Ising wheel of seven spins with a staggered mode

With Pauli matrices X, Y, Z, and no cut-off on the quanta, whose energy is the unit,
H = h + a†a + gV(a + a†), g = 0.2,
h = 0.5(X₁ + X₂ + X₃ + X₄ + X₅ + X₆ + X₇) + Z₁Z₂ + Z₁Z₃ + Z₁Z₄ + Z₁Z₅ + Z₁Z₆ + Z₁Z₇ + Z₂Z₃ + Z₂Z₇ + Z₃Z₄ + Z₄Z₅ + Z₅Z₆ + Z₆Z₇,
V = Z₁ − Z₂ − Z₃ − Z₄ − Z₅ − Z₆ − Z₇.
Enclose the lowest energy E.

Bounds are rounded outwards (lower ones down, upper ones up). Gaps come from the printed numbers.

h has the lowest level −6.98048. With |A|² = A†A, dropping |a + gV|² leaves h − 0.04V² ≥ −7.080, where
V² = 7 − 2(Z₁Z₂ + Z₁Z₃ + Z₁Z₄ + Z₁Z₅ + Z₁Z₆ + Z₁Z₇ − Z₂Z₃ − Z₂Z₄ − Z₂Z₅ − Z₂Z₆ − Z₂Z₇ − Z₃Z₄ − Z₃Z₅ − Z₃Z₆ − Z₃Z₇ − Z₄Z₅ − Z₄Z₆ − Z₄Z₇ − Z₅Z₆ − Z₅Z₇ − Z₆Z₇).
The bound ignores the commutators
C = [h, V] = −i(Y₁ − Y₂ − Y₃ − Y₄ − Y₅ − Y₆ − Y₇),
D = [V, C] = −2(X₁ + X₂ + X₃ + X₄ + X₅ + X₆ + X₇),
C†C = 7 − 2(Y₁Y₂ + Y₁Y₃ + Y₁Y₄ + Y₁Y₅ + Y₁Y₆ + Y₁Y₇ − Y₂Y₃ − Y₂Y₄ − Y₂Y₅ − Y₂Y₆ − Y₂Y₇ − Y₃Y₄ − Y₃Y₅ − Y₃Y₆ − Y₃Y₇ − Y₄Y₅ − Y₄Y₆ − Y₄Y₇ − Y₅Y₆ − Y₅Y₇ − Y₆Y₇).

Eigenstates have ⟨[H, Va]⟩ = ⟨(C − V)a − gV²⟩ = 0. Adding cg times this and its adjoint turns the square into |a + g(1 − c)V − gcC|², and leaves h − g²[(1 + c²)V² − c(1 − c)D + c²C†C]. Its lowest level, a lower bound on E for any c, is at least −7.061 at c = 0.1, −7.055 at 0.15, −7.053 at 0.2, −7.054 at 0.25 and −7.058 at 0.3 (near the best of eleven values tried, 40 ms in all). For c = 0.2 the operator is
h − 0.0416V² + 0.0064D − 0.0016C†C = −0.3024 + 0.4872(X₁ + X₂ + X₃ + X₄ + X₅ + X₆ + X₇) + 0.0032(Y₁Y₂ + Y₁Y₃ + Y₁Y₄ + Y₁Y₅ + Y₁Y₆ + Y₁Y₇ − Y₂Y₃ − Y₂Y₄ − Y₂Y₅ − Y₂Y₆ − Y₂Y₇ − Y₃Y₄ − Y₃Y₅ − Y₃Y₆ − Y₃Y₇ − Y₄Y₅ − Y₄Y₆ − Y₄Y₇ − Y₅Y₆ − Y₅Y₇ − Y₆Y₇) + 1.0832(Z₁Z₂ + Z₁Z₃ + Z₁Z₄ + Z₁Z₅ + Z₁Z₆ + Z₁Z₇) + 0.9168(Z₂Z₃ + Z₂Z₇ + Z₃Z₄ + Z₄Z₅ + Z₅Z₆ + Z₆Z₇) − 0.0832(Z₂Z₄ + Z₂Z₅ + Z₂Z₆ + Z₃Z₅ + Z₃Z₆ + Z₃Z₇ + Z₄Z₆ + Z₄Z₇ + Z₅Z₇).

The adiabatic bound works with the coordinate q = (a + a†)/2 instead. The zero-point energy of an oscillator of frequency κ gives a†a ≥ (1 − κ²)q² − (1 − κ)/2, and what is left can be minimized at each q. The lowest level of h + 0.4qV is concave in q, so it lies above its chords, and its slope is at most 2.8 in size. At q = 0, ±0.2, …, ±1.6 it is at least −6.981, −6.995, −7.035, −7.099, −7.186, −7.294, −7.427, −7.586, −7.776. With κ = 0.65 the worst piece is −6.981 − 0.07q + 0.5775q² − 0.175, at q ≈ 0.061, so E ≥ −7.159. A finer and wider grid gives −7.081 at κ = 0.8, and a coherent state at q = 0 gives E ≤ −6.980.

Ritz gives −7.0232 with 1 quantum, −7.02671 with 2 and −7.0270800 with 4. From below, E ≥ x if every 128×128 pivot Fₙ = h + n − x − (n + 1)g²VFₙ₊₁⁻¹V is positive, where a completed square shows Fₙ ≥ n/2 for large n. With that and Ritz at 19 quanta, E is in [−7.0270835, −7.0270834] (0.2 s). Relative to the shift from h's level (≈ 0.0466) the gaps are 114% (square), 56% (commutator) and 116% (adiabatic).

uncertified means | h | V² | D | C†C
lowest level at c = 0 | −6.97 | 2.79 | 6.40 | 5.79
at c = 0.2 | −6.97 | 2.71 | 6.29 | 5.81
Ritz state, with ⟨a†a⟩ ≈ 0.028 | −6.95 | 2.54 | 6.07 | 6.22

As g varies, with the lower bounds on the left:
g | square | commutator (c) | adiabatic (κ) | E | coherent state
0.05 | −6.987 | −6.985 (0.2) | −6.988 (0.985) | [−6.984, −6.983] | −6.980
0.1 | −7.004 | −6.998 (0.2) | −7.006 (0.95) | [−6.992, −6.991] | −6.980
0.15 | −7.034 | −7.020 (0.2) | −7.031 (0.9) | [−7.006, −7.005] | −6.980
0.2 | −7.080 | −7.053 (0.2) | −7.081 (0.8) | [−7.028, −7.027] | −6.980
0.3 | −7.262 | −7.191 (0.2) | −7.233 (0.5) | [−7.109, −7.108] | −6.980
0.4 | −8.657 | −8.627 (0.05) | −8.945 (0.05) | [−8.501, −8.500] | −8.452